Exactly solvable pieces for the mixed-spin (1/2, 3/2) Heisenberg model on a partly triangle-decorated deltoidal trihexagonal lattice, J = (1, 1, 1, 1)

Spins 1/2 (A, B and D sites) and 3/2 (C sites) sit on the infinite deltoidal trihexagonal lattice with an extra site joined to both ends of each bond of one kind. Its 2D cell has twelve sites (A1 to A3, B, C1, C2, D1 to D6), and B(−1,1) is B shifted by (−1,1) cells. Each cell's 24 bonds form four symmetry classes:
class 1, J₁ = 1: A1–B, A1–B(−1,1), A2–B, A2–B(0,1), A3–B, A3–B(−1,0) (original bonds, making a connected net)
class 2, J₂ = 1: A1–C1, A1–C2, A2–C1(1,0), A2–C2, A3–C1, A3–C2(0,−1) (original bonds, making a connected net)
class 3, J₃ = 1: A1–D4, A1–D6, A2–D3, A2–D5(1,0), A3–D1, A3–D2 (making three-site paths)
class 4, J₄ = 1: C1–D2, C1–D5, C1–D6, C2–D1(0,1), C2–D3, C2–D4 (making three-arm stars)
H = Σ J Sᵢ·Sⱼ counts each bond once, with ħ = 1. Bound the ground-state energy per site, e.

Decimal bounds are rounded outwards (lower ones down, upper ones up). Gaps and percentages come from the printed numbers.

Let cₖ be the mean of ⟨S·S⟩ over class k. The classes have 1/2, 1/2, 1/2 and 1/2 bonds per site, so e = (1/2)c₁ + (1/2)c₂ + (1/2)c₃ + (1/2)c₄. An operator inequality on a small piece, averaged over its symmetry copies, constrains c₁, c₂, c₃ and c₄ in any state. Minimizing e under such constraints gives a lower bound. A piece's sites are numbered as listed, and a sum of spins shares its letter with its quantum number.

Single bonds allow −3/4 ≤ c₁, c₃ ≤ 1/4 for spins 1/2 and 1/2 and −5/4 ≤ c₂, c₄ ≤ 3/4 for spins 1/2 and 3/2, so e ≥ −2, with the optimum c = (−3/4, −5/4, −3/4, −5/4).

Stars.
(a) On the two-arm star {D1, A3, C2(0,−1)}, K = S₂+S₃ and T = S₁+K give S₁·K = (1/2)T(T+1) − (1/2)K(K+1) − 3/8, with minimum −3/2 at (K, T) = (2, 3/2) (next −1 at (1, 1/2), then 1/2 at (1, 3/2)). Its bonds 1–2 (class 3) and 1–3 (class 4) give c₃ + c₄ ≥ −3/2, which the last optimum's −2 violates.
(b) On the six-arm star {B, A1, A2, A3, A2(0,−1), A3(1,0), A1(1,−1)}, K = S₂+…+S₇ and T = S₁+K give S₁·K = (1/2)T(T+1) − (1/2)K(K+1) − 3/8, with minimum −2 at (K, T) = (3, 5/2) (next −3/2 at (2, 3/2), then −1 at (1, 1/2)). Its six bonds of class 1 give 6c₁ ≥ −2, which the last optimum's −9/2 violates.
(c) On the six-arm star {C1, A1, A3, D2, D5, D6, A2(−1,0)}, K = S₂+…+S₇ and T = S₁+K give S₁·K = (1/2)T(T+1) − (1/2)K(K+1) − 15/8, with minimum −6 at (K, T) = (3, 3/2) (next −9/2 at (2, 1/2), then −7/2 at (3, 5/2)). Its bonds 1–2, 1–3, 1–7 (class 2) and 1–4, 1–5, 1–6 (class 4) give 3c₂ + 3c₄ ≥ −6, which the last optimum's −15/2 violates.
(d) On the six-arm star {A1, B, D4, D6, B(−1,1), C1, C2}, K = S₂+…+S₇ and T = S₁+K give S₁·K = (1/2)T(T+1) − (1/2)K(K+1) − 3/8, with minimum −3 at (K, T) = (5, 9/2) (next −5/2 at (4, 7/2), then −2 at (3, 5/2)). Its bonds 1–2, 1–5 (class 1), 1–6, 1–7 (class 2) and 1–3, 1–4 (class 3) give 2c₁ + 2c₂ + 2c₃ ≥ −3, which the last optimum's −11/2 violates.
By (a), (b), (c) and (d), e = (1/4)(c₃ + c₄) + (1/24)(6c₁) + (1/12)(3c₂ + 3c₄) + (1/8)(2c₁ + 2c₂ + 2c₃) ≥ −3/8 − 1/12 − 1/2 − 3/8 = −4/3, now at c = (−1/3, −5/6, −1/3, −7/6).

Simplices.
(e) On the triangle {A3, D2, C1}, T = S₁+S₂+S₃ gives S₁·S₂ + S₁·S₃ + S₂·S₃ = (1/2)T(T+1) − 21/8, with minimum −9/4 at T = 1/2 (next −3/4 at 3/2, then 7/4 at 5/2). Its bonds 1–3 (class 2), 1–2 (class 3) and 2–3 (class 4) give c₂ + c₃ + c₄ ≥ −9/4, which the last optimum's −7/3 violates.
By (b) and (e), e = (1/12)(6c₁) + (1/2)(c₂ + c₃ + c₄) ≥ −1/6 − 9/8 = −31/24, now at c = (−1/3, −11/12, −1/4, −13/12).

Complete multipartite pieces gain nothing, as c = (−1/3, −11/12, −1/4, −13/12) still satisfies the one inequality kept for these pieces: 2c₁ + 2c₂ ≥ −3, from equal weights on the square {A1, A2, B, C2} (opposite corners first).

Pieces with weighted inner bonds.
(f) On the three-triangle windmill {C1, A1, D6, A3, D2, D5, A2(−1,0)}, K = S₂+S₃, L = S₄+S₅, M = S₆+S₇, N = K+L+M and T = S₁+N give 2S₁·N + 3S₆·S₇ + 3S₄·S₅ + 3S₂·S₃ = T(T+1) − N(N+1) + (3/2)M(M+1) + (3/2)L(L+1) + (3/2)K(K+1) − 21/2, with minimum −39/4 at (K, L, M, N, T) = (0, 1, 1, 2, 1/2) and (1, 1, 1, 3, 3/2) (next −35/4 at (0, 0, 1, 1, 1/2)), up to swapping like groups of sites. Its bonds 1–2, 1–4, 1–7 (class 2), 2–3, 4–5, 6–7 (class 3) and 1–3, 1–5, 1–6 (class 4), counted with their weights, give 6c₂ + 9c₃ + 6c₄ ≥ −39/4, which the last optimum's −57/4 violates.
By (b), (c) and (f), e = (1/12)(6c₁) + (1/18)(3c₂ + 3c₄) + (1/18)(6c₂ + 9c₃ + 6c₄) ≥ −1/6 − 1/3 − 13/24 = −25/24, now at c = (−1/3, −11/12, 1/4, −13/12).

Trial states give upper bounds.
Put B, C1 and C2 down and A1, A2, A3, D1, D2, D3, D4, D5 and D6 up in every cell. Then 6 of 6, 6 of 6, 0 of 6 and 6 of 6 bonds are antiparallel, so c = (−1/4, −3/4, 1/4, −3/4) and e ≤ −3/4 = −0.75.
On each antiparallel bond, with i up and j down, now apply exp(−2iθ SˣᵢSʸⱼ), and write s = sin θ, u = cos θ. These gates commute, and a partner of spin S shortens a site's mean spin by u^(2S). Summing 2S over a site's partners gives m = 8 (A1, A2, A3), 6 (B, C1, C2) and 3 (D1, D2, D3, D4, D5, D6). With g = uᵐ⁻¹, a gated bond's ⟨S·S⟩ is multiplied by gᵢgⱼ + s(gᵢ + gⱼ), and any other's by u^(2S) for each partner that its ends don't share:
  c₁ = −(1/4)u¹² − (1/4)su⁵ − (1/4)su⁷
  c₂ = −(3/4)u¹² − (3/4)su⁵ − (3/4)su⁷
  c₃ = (1/4)u⁵
  c₄ = −(3/4)u⁷ − (3/4)su² − (3/4)su⁵
At s = 0.19, c ≈ (−0.28560, −0.85680, 0.22804, −0.92678) and e ≤ −0.9205.
Or isolate the bond {A1, B} and the 5-site pieces {C2, D4, D1(0,1), A2, D3} and {C1, D5, D6, A3, D2}, repeated in every cell. Rotation-averaged ground states make all other bonds vanish. On {C2, D4, D1(0,1), A2, D3}, K = S₄+S₅, L = S₂+S₃+K and T = S₁+L give S₁·L + S₄·S₅ = (1/2)T(T+1) − (1/2)L(L+1) + (1/2)K(K+1) − 21/8, with minimum −17/4 at (K, L, T) = (1, 2, 1/2). So e ≤ (−3/4 − 2 × 17/4)/12 = −37/48 < −0.7708.

Each row keeps the pieces above it, except in the last column. Gaps run from the exact fractions above to the −0.9205 of the gated state, relative to its magnitude.
pieces added | inequalities kept for these pieces (the strongest for each left side) | e ≥ | gap | e ≥ from these and single bonds
single bonds | 8 | −2.0000 | 117% | −2.0000
stars | 23 | −1.3334 | 45% | −1.3334
simplices | 1 | −1.2917 | 40% | −1.5000
complete multipartite pieces | 1 | −1.2917 | 40% | −1.7500
pieces with weighted inner bonds | 30 | −1.0417 | 13% | −1.1250
The last column also rests on:
  8c₁ + 4c₂ + 4c₃ + c₄ ≥ −29/4, from weights 4 (1–2, 1–3, 1–4, 1–5) and 1 (4–5) on the 5-site piece {A1, B, B(−1,1), D6, C1}
  for simplices, e = (1/2)c₁ + (1/2)(c₂ + c₃ + c₄) ≥ −3/8 − 9/8 = −3/2
  for complete multipartite pieces, e = (1/2)c₃ + (1/2)c₄ + (1/4)(2c₁ + 2c₂) ≥ −3/8 − 5/8 − 3/4 = −7/4
  for pieces with weighted inner bonds, e = (1/8)(−c₃) + (3/16)c₄ + (1/16)(8c₁ + 4c₂ + 4c₃ + c₄) + (1/24)(6c₂ + 9c₃ + 6c₄) ≥ −1/32 − 15/64 − 29/64 − 13/32 = −9/8
Of the inequalities kept in all rows together, 47 aren't printed above, as no bound in the table needs them.

So −1.0417 ≤ e ≤ −0.9205. The gated state leaves slack 0.2864 in (b), 0.6493 in (c) and 1.1009 in (f). Multiplied by 1/12, 1/18 and 1/18, that is 20%, 30% and 50% of the gap of 0.1212. With e ≤ −0.9205, single bonds and the lettered inequalities force −0.334 ≤ c₁ ≤ −0.091; c₂ ≤ −0.023; c₃ ≥ −0.235; c₄ ≤ −0.341.

Varying J₄ alone also uses:
  2c₁ + 2c₂ ≥ −5/2, from equal weights on the four-arm star {A1, B, B(−1,1), C1, C2}
  8c₁ + 8c₂ + 8c₃ + 2c₄ ≥ −21/2, from weights 4 (1–2, 1–3, 1–4, 1–5, 1–6, 1–7) and 1 (4–5, 6–7) on the 7-site piece {A1, B, B(−1,1), D4, C2, D6, C1}
The bound is then a broken line:
J₄ | optimal c | e ≥
0 to 1/4 | (−1/4, −3/4, −1/2, 3/4) | −3/4 + (3/8)J₄
1/4 to 2/3 | (−1/3, −11/12, 11/60, −59/60) | −8/15 − (59/120)J₄
2/3 to 1 | (−1/3, −11/12, 1/4, −13/12) | −1/2 − (13/24)J₄
1 to 2 | (−1/3, −3/4, 1/4, −5/4) | −5/12 − (5/8)J₄